Casimir bounds for Mn₈ as a singly bridged double cubane

Sites 1, 2, 3, 4, 6 are Mn³⁺ (s = 2); sites 5, 7, 8 are Mn⁴⁺ (s = 3/2). H = Σ J Sᵢ·Sⱼ over 13 bonds (model values, cm⁻¹):
J = −20 on 5–7, 5–8, 7–8
J = −10 on 4–5, 5–6, 6–7, 6–8
J = 4 on 1–2, 1–3, 1–4, 2–3, 2–4, 3–4
Bound E₀, the lowest of its 200,000 energies, by splitting H into solvable pieces.

Bounds are rounded outwards (lower ones down, upper ones up). Gaps, the slack and its shares come from the printed numbers.

If H is a sum of pieces, E₀ is at least the sum of their lowest eigenvalues. S(A) sums the spins on the sites A, so S(A)² = Σ s(s+1) + 2Σ Sᵢ·Sⱼ. Two such spins of sizes a and b, coupled to c (written a ⊗ b → c), have S(A)·S(B) = [c(c+1) − a(a+1) − b(b+1)]/2. Images are under the 12 symmetries generated by (2 3), (1 2) and (7 8).

Minimizing each bond, E₀ ≥ −6×4×2×(2 + 1) − 4×10×(3/2)×2 − 3×20×(3/2)×(3/2) = −399. That would need S₁·S(2,3,4) = −3×6 = −18, below its minimum −14.

A star is a site with some of its neighbours. A linear program shares the couplings among stars:
  2 S₁·S(2,3,4) ≥ −2×2×(6 + 1) = −28; likewise S₂·S(1,3,4) and S₃·S(1,2,4)
  2 S₄·S(1,2,3) ≥ −2×2×(6 + 1) = −28
  −10 S₄·S₅ ≥ −10×2×(3/2) = −30
  −10 S₅·S₆ ≥ −10×(3/2)×2 = −30
  −20 S₅·S₇ ≥ −20×(3/2)×(3/2) = −45; likewise S₅·S₈
  −10 S₆·S₇ ≥ −10×2×(3/2) = −30; likewise S₆·S₈
  −20 S₇·S₈ ≥ −20×(3/2)×(3/2) = −45
Pairs in several pieces get their full J: 2×2 = 4 on 1–2, 1–4 (and pairs equivalent by symmetry). So E₀ ≥ −3×28 − 28 − 30 − 30 − 2×45 − 2×30 − 45 = −367. No weights do better: ⟨Sᵢ·Sⱼ⟩ = −14/3 on 1–2, 1–3, 1–4, 2–3, 2–4, 3–4; 3 on 4–5, 5–6, 6–7, 6–8; 2.25 on 5–7, 5–8, 7–8 obeys all such inequalities at this energy. But it makes S(1,2,3,4)² = 24 + 2×(−6×14/3) = −32, below its minimum 0.

Adding triangles and tetrahedra:
  2 S(1,2,3,4)² ≥ 0
  −10 S₄·S₅ ≥ −10×2×(3/2) = −30
  −10 S₅·S₆ ≥ −10×(3/2)×2 = −30
  −20 S₅·S₇ ≥ −20×(3/2)×(3/2) = −45; likewise S₅·S₈
  −10 S₆·S₇ ≥ −10×2×(3/2) = −30; likewise S₆·S₈
  −20 S₇·S₈ ≥ −20×(3/2)×(3/2) = −45
Subtract the squares' s(s+1) terms, 8×6 = 48. So E₀ ≥ −30 − 30 − 2×45 − 2×30 − 45 − 48 = −303. Bicliques such as S(1,2)·S(3,4) gain nothing.

Any state's mean energy bounds E₀ from above. A collinear state with 2, 3 down frustrates 1–4, 2–3 and gives −3×45 − 4×30 − 4×16 + 2×16 = −287. In a coupled state Sᵢ acts as gᵢS(A) (projection theorem), with g = 1 at first. Joining A to B adds the energy K times the product S(A)·S(B), where K = Σ J gᵢgⱼ over the bonds between them:
  Align S(4…8) to 17/2: g = 3/17 for s = 3/2 and 4/17 for s = 2, inner bonds −4×10×3 − 3×20×2.25 = −255.
  S₂ with S₃, 2 ⊗ 2 → 0: product (0 − 6 − 6)/2 = −6, K = 4, energy −24.
  S₁ with S(4…8), 2 ⊗ 17/2 → 13/2: product (48.75 − 6 − 80.75)/2 = −19, K = 4×(4/17) = 16/17, energy −304/17.
So E₀ ≤ −255 − 24 − 304/17 = −5047/17, with S = 13/2 carried by S(1,4…8).

method | certified E₀ | relative gap to −298.42
13 bonds | ≥ −399.00 | 34%
+ 46 stars | ≥ −367.00 | 23%
+ 10 triangles and tetrahedra | ≥ −303.00 | 1.5%
+ 6 bicliques | ≥ −303.00 | 1.5%
+ mixtures of S(A)², S(B)², S(A)·S(B) (0.1 s) | ≥ −303.00 | 1.5%
SDP, ⟨O†O⟩ ≥ 0 for O linear in the spins (12 moments, <0.1 s) | ≥ −462.74 | 55%
SDP, O quadratic (116 moments, 0.1 s) | ≥ −298.62 | 0.067%
collinear | ≤ −287.00 | 3.8%
coupled | ≤ −296.88 | 0.52%
matrix-product state (8 multiplets kept, S = 13/2, 2 s) | ≤ −298.42 | 0

Uncertified ⟨Sᵢ·Sⱼ⟩, averaged over images, in the matrix-product state (coupled state in brackets): −2.00 (−2.00) on 1–2, −1.70 (−1.49) on 1–4, 2.91 (3.00) on 4–5, 3.00 (3.00) on 5–6, 2.25 (2.25) on 5–7, 3.00 (3.00) on 6–7, 2.25 (2.25) on 7–8. The last split's slack, −298.42 + 303 = 4.58, divides among its pieces by how far their means in that state (from unrounded correlations) exceed their minima:
piece | mean | minimum | share with images
2 S(1,2,3,4)² | 3.57 | 0 | 78%
−10 S₄·S₅ | −29.12 | −30 | 19%
−20 S₅·S₇ | −44.961 | −45 | 2%
−10 S₅·S₆ | −29.962 | −30 | 1%
−10 S₆·S₇ | −29.999 | −30 | <0.5%
−20 S₇·S₈ | −45 | −45 | 0%